Solvable potentials from below for a linear-plus-cubic potential on the half-line

(a) A particle on the half-line x > 0, with ψ(0) = 0, has H = −d²/dx² + V with V = 2x³ − x/4 (ħ²/2m = 1). E₀ < E₁ < … are its levels. Bound the first levels from below, each by its own solvable potential, and enclose the spacing E₁ − E₀.
(b) As in (a), with V = 4x³ − x/4.

Bounds are rounded outwards (lower ones down, upper ones up). Percentages and bounds on E₁ − E₀ come from the rounded numbers as printed.

(a) Writing ψ = xf(x) makes f a radial function in 3 dimensions, with ∇²f = f″ + 2f′/x and weight x².

By the min–max principle, V ≥ V₀ + C everywhere puts each level at least C above the matching level of V₀. The best V₀ can differ for each n.

Level n = 0. The harmonic potential V₀ = 25x²/9 has levels eₙ = (5/3)(4n + 3). Since
  V − V₀ + 21/20 = 2x³ − 25x²/9 − x/4 + 21/20 = 2x(x − 1)² + (11/9)(x − 81/88)² + 51/3520 ≥ 0
min–max gives E₀ ≥ 5 − 21/20 = 79/20.

Level n = 1. The harmonic potential V₀ = 4x² has levels eₙ = 2(4n + 3). Since
  V − V₀ + 11/4 = 2x³ − 4x² − x/4 + 11/4 = 2x(x − 11/8)² + (3/2)(x − 43/32)² + 85/2048 ≥ 0
min–max gives E₁ ≥ 14 − 11/4 = 45/4.

Level n = 2. The harmonic potential V₀ = 81x²/16 has levels eₙ = (9/4)(4n + 3). Since
  V − V₀ + 21/4 = 2x³ − 81x²/16 − x/4 + 21/4 = 2x(x − 7/4)² + (31/16)(x − 51/31)² + 3/496 ≥ 0
min–max gives E₂ ≥ 99/4 − 21/4 = 39/2.

Upper bounds. The eigenvalues of H on any two-dimensional subspace, its Ritz values, lie above E₀ and E₁ in turn. Take φ = x² e^(−4x) and the orthogonal χ = (x − 7/8)φ. Matrix elements are taken as (g, Hh) = ∫(g′h′ + Vgh). Averaging over the normalized φ², ⟨xⁿ⁺¹⟩/⟨xⁿ⟩ = (n + 7)/8, so ⟨1/x²⟩ = 32/15, ⟨1/x⟩ = 4/3, ⟨x⟩ = 7/8, ⟨x²⟩ = 7/8, ⟨x³⟩ = 63/64, ⟨x⁴⟩ = 315/256 and ⟨x⁵⟩ = 3465/2048. Then
  (φ, Hφ) = ⟨2x³ − x/4 + 16 − 16/x + 4/x²⟩ = 63/32 − 7/32 + 16 − 64/3 + 128/15 = 99/20
  (φ, Hχ) = ⟨2x⁴ − 7x³/4 − x²/4 + 519x/32 − 34 + 20/x − 7/(2x²)⟩ = 315/128 − 441/256 − 7/32 + 3633/256 − 34 + 80/3 − 112/15 = −57/640
  (χ, Hχ) = ⟨2x⁵ − 7x⁴/2 + 41x³/32 + 263x²/16 − 13361x/256 + 225/4 − 91/(4x) + 49/(16x²)⟩ = 3465/1024 − 2205/512 + 2583/2048 + 1841/128 − 93527/2048 + 225/4 − 91/3 + 98/15 = 7699/5120
  ‖χ‖² = ⟨x² − 7x/4 + 49/64⟩ = 7/8 − 49/32 + 49/64 = 7/64
The Ritz values solve (E − 99/20)(E − 7699/560) = 3249/44800, so E₀ ≤ 10471/1120 − √((4927/1120)² + 3249/44800) < 4.95 and E₁ ≤ 10471/1120 + √((4927/1120)² + 3249/44800) < 13.76.

So 3.95 ≤ E₀ ≤ 4.95 and 11.25 ≤ E₁ ≤ 13.76, which gives 6.30 ≤ E₁ − E₀ ≤ 9.81. Numerically (not certified) the levels are 4.341, 12.278 and 21.258, so the lower bounds 3.95, 11.25 and 19.50 miss by 4.9%, 13% and 22% of the first spacing.

(b) Level n = 0. The harmonic potential V₀ = 49x²/9 has levels eₙ = (7/3)(4n + 3). Since
  V − V₀ + 7/4 = 4x³ − 49x²/9 − x/4 + 7/4 = 4x(x − 11/12)² + (17/9)(x − 65/68)² + 59/2448 ≥ 0
min–max gives E₀ ≥ 7 − 7/4 = 21/4.

Level n = 1. The harmonic potential V₀ = 25x²/4 has levels eₙ = (5/2)(4n + 3). Since
  V − V₀ + 13/5 = 4x³ − 25x²/4 − x/4 + 13/5 = 4x(x − 1)² + (7/4)(x − 17/14)² + 11/560 ≥ 0
min–max gives E₁ ≥ 35/2 − 13/5 = 149/10.

Level n = 2. The harmonic potential V₀ = 9x² has levels eₙ = 3(4n + 3). Since
  V − V₀ + 43/6 = 4x³ − 9x² − x/4 + 43/6 = 4x(x − 3/2)² + 3(x − 37/24)² + 7/192 ≥ 0
min–max gives E₂ ≥ 33 − 43/6 = 155/6.

Upper bounds. Take φ = x² e^(−9x/2) and the orthogonal χ = (x − 7/9)φ. Averaging over the normalized φ², ⟨xⁿ⁺¹⟩/⟨xⁿ⟩ = (n + 7)/9, so ⟨1/x²⟩ = 27/10, ⟨1/x⟩ = 3/2, ⟨x⟩ = 7/9, ⟨x²⟩ = 56/81, ⟨x³⟩ = 56/81, ⟨x⁴⟩ = 560/729 and ⟨x⁵⟩ = 6160/6561. Then
  (φ, Hφ) = ⟨4x³ − x/4 + 81/4 − 18/x + 4/x²⟩ = 224/81 − 7/36 + 81/4 − 27 + 54/5 = 5363/810
  (φ, Hχ) = ⟨4x⁴ − 28x³/9 − x²/4 + 184x/9 − 153/4 + 20/x − 28/(9x²)⟩ = 2240/729 − 1568/729 − 14/81 + 1288/81 − 153/4 + 30 − 42/5 = 1/4860
  (χ, Hχ) = ⟨4x⁵ − 56x⁴/9 + 703x³/324 + 743x²/36 − 19003x/324 + 225/4 − 182/(9x) + 196/(81x²)⟩ = 24640/6561 − 31360/6561 + 9842/6561 + 10402/729 − 133021/2916 + 225/4 − 91/3 + 98/15 = 51736/32805
  ‖χ‖² = ⟨x² − 14x/9 + 49/81⟩ = 56/81 − 98/81 + 49/81 = 7/81
The Ritz values solve (E − 5363/810)(E − 51736/2835) = 1/2041200, so E₀ ≤ 141013/11340 − √((21977/3780)² + 1/2041200) < 6.7 and E₁ ≤ 141013/11340 + √((21977/3780)² + 1/2041200) < 18.3.

So 5.2 ≤ E₀ ≤ 6.7 and 14.9 ≤ E₁ ≤ 18.3, which gives 8.2 ≤ E₁ − E₀ ≤ 13.1. Numerically (not certified) the levels are 5.82, 16.33 and 28.20, so the lower bounds 5.2, 14.9 and 25.8 miss by 5.9%, 14% and 23% of the first spacing.